CH₃ torsion in 3-chloro-2-methylthiophene: the A–E splitting

The CH₃ group of 3-chloro-2-methylthiophene (SMILES Cc1sccc1Cl) turns about its C–C bond. In cm⁻¹, on 2π-periodic functions,

H = −5.34 d²/dφ² + V, V = 108(1 − cos 3φ)/2 − 9(1 − cos 6φ)/2.

V was fitted to MP2/def2-TZVP energies along a relaxed scan, and F = 5.34 comes from the reduced moment of inertia; the rounded numbers define H.

H mixes the waves exp(imφ) only within a class of m modulo 3. Let E_A and E_E be the lowest levels for m ≡ 0 and m ≡ 1, and bound δ = E_E − E_A. All claims are about this model, not about experiment.

Bounds, including derived ones, are rounded outwards (lower ones down, upper ones up). Widths, ratios and the difference of two Ritz values come from the printed numbers.

With c = cos 3φ, V = 45 − 54c + 9c² ≥ 0. The positive function exp(bc) has local energy Hψ/ψ = V + 48.06(bc − b²(1 − c²)). At b = 0.53 that is 31.49995 − 28.5282c + 22.50005c², least at c = 0.634, so by Barta's inequality both levels are at least 22.45.

In plane waves the diagonal is 5.34m² + 49.5, and m is coupled to m ± 3 by −27 and to m ± 6 by 2.25. For E_E keep the 3 waves m = −2, 1, 4, whose diagonal entries are 70.86, 54.84, 134.94. The lowest eigenvector of this block is about (0.537, 0.819, 0.200), and gives E_E ≤ 30.54.

Since V ≥ 0 and E_E ≤ 30.6, on the omitted waves H − E_E is at least the diagonal matrix 5.34m² − 30.6, which is 102.9 at m = −5, 231.06 at m = 7, 311.16 at m = −8 and 503.4 at m = 10, and larger beyond. Eliminating them (a Schur complement) therefore takes at most Σₘ H_am H_mb/(5.34m² − 30.6) from the block, as a matrix in a and b. The corners lose 27²/102.9 + 2.25²/311.16 = 7.1008 at m = −2 and 27²/231.06 + 2.25²/503.4 = 3.1651 at m = 4; the off-diagonal entries beside them lose −0.590 and −0.263, and the diagonal loses 0.0711 at m = 1. With 28.75 subtracted from its diagonal, the lowered block has the positive pivots 35.01, 6.096, 0.035. So E_E ≥ 28.75.

Keeping more waves of least |m| in each class gives:

waves | E_A | E_E | δ | width/final δ | time
1 | ≤ 49.5 | ≤ 54.9 | no bound | – | 1 ms
3 | [28.286, 28.931] | [28.75, 30.54] | [−0.2, 2.3] | 2.7 | 7 ms
5 | [28.44487, 28.44501] | [29.3682, 29.3723] | [0.9231, 0.9275] | 0.0048 | 20 ms
7 | [28.444893, 28.444907] | [29.368871, 29.368895] | [0.923964, 0.924002] | 4.1×10⁻⁵ | 30 ms

With 1 wave the omitted floor, 48.06 at |m| = 3, is not above the rounded upper bound 49.5, so E_A has no Schur bound. Barta's bound misses E_A by 6.0, or 6.5 times δ, and the Schur bound overtakes it with 3 waves. The two levels' brackets separate with 5 waves. The difference of two Ritz values is no bound: with 1 wave it is 5.4. For 3-chloro-2-methylthiophene the splitting is 27.699 to 27.701 GHz, 0.173 of the free rotor's value 5.34 cm⁻¹.

Changing one thing at a time:

change | waves | E_A | δ | lower end/0.923964
CD₃ (F = 2.7) | 9 | [20.905, 20.906] | [0.08095, 0.08097] | 0.0876
CT₃ (F = 1.82) | 11 | [17.262, 17.263] | [0.01301, 0.01302] | 0.0141
cos 6φ term dropped | 7 | [32.088, 32.089] | [0.861893, 0.861976] | 0.933
coefficient 108 lowered to 92 | 7 | [25.274, 25.275] | [1.257, 1.258] | 1.36
coefficient 108 raised to 120 | 7 | [30.633, 30.634] | [0.7369, 0.7370] | 0.798

Without the term in cos 6φ H is Mathieu's operator with q = 108/48.06 ≈ 2.24719. The deep-well formula 288.36·√(2/π)·q^(3/4)·exp(−4√q) gives 1.051, which is 1.22 times the certified 0.861893.

Gaps and ratios use the printed bounds unless stated. Intermediate decimals and uncertified values are each rounded from full precision. The final splitting is the row with 7 waves.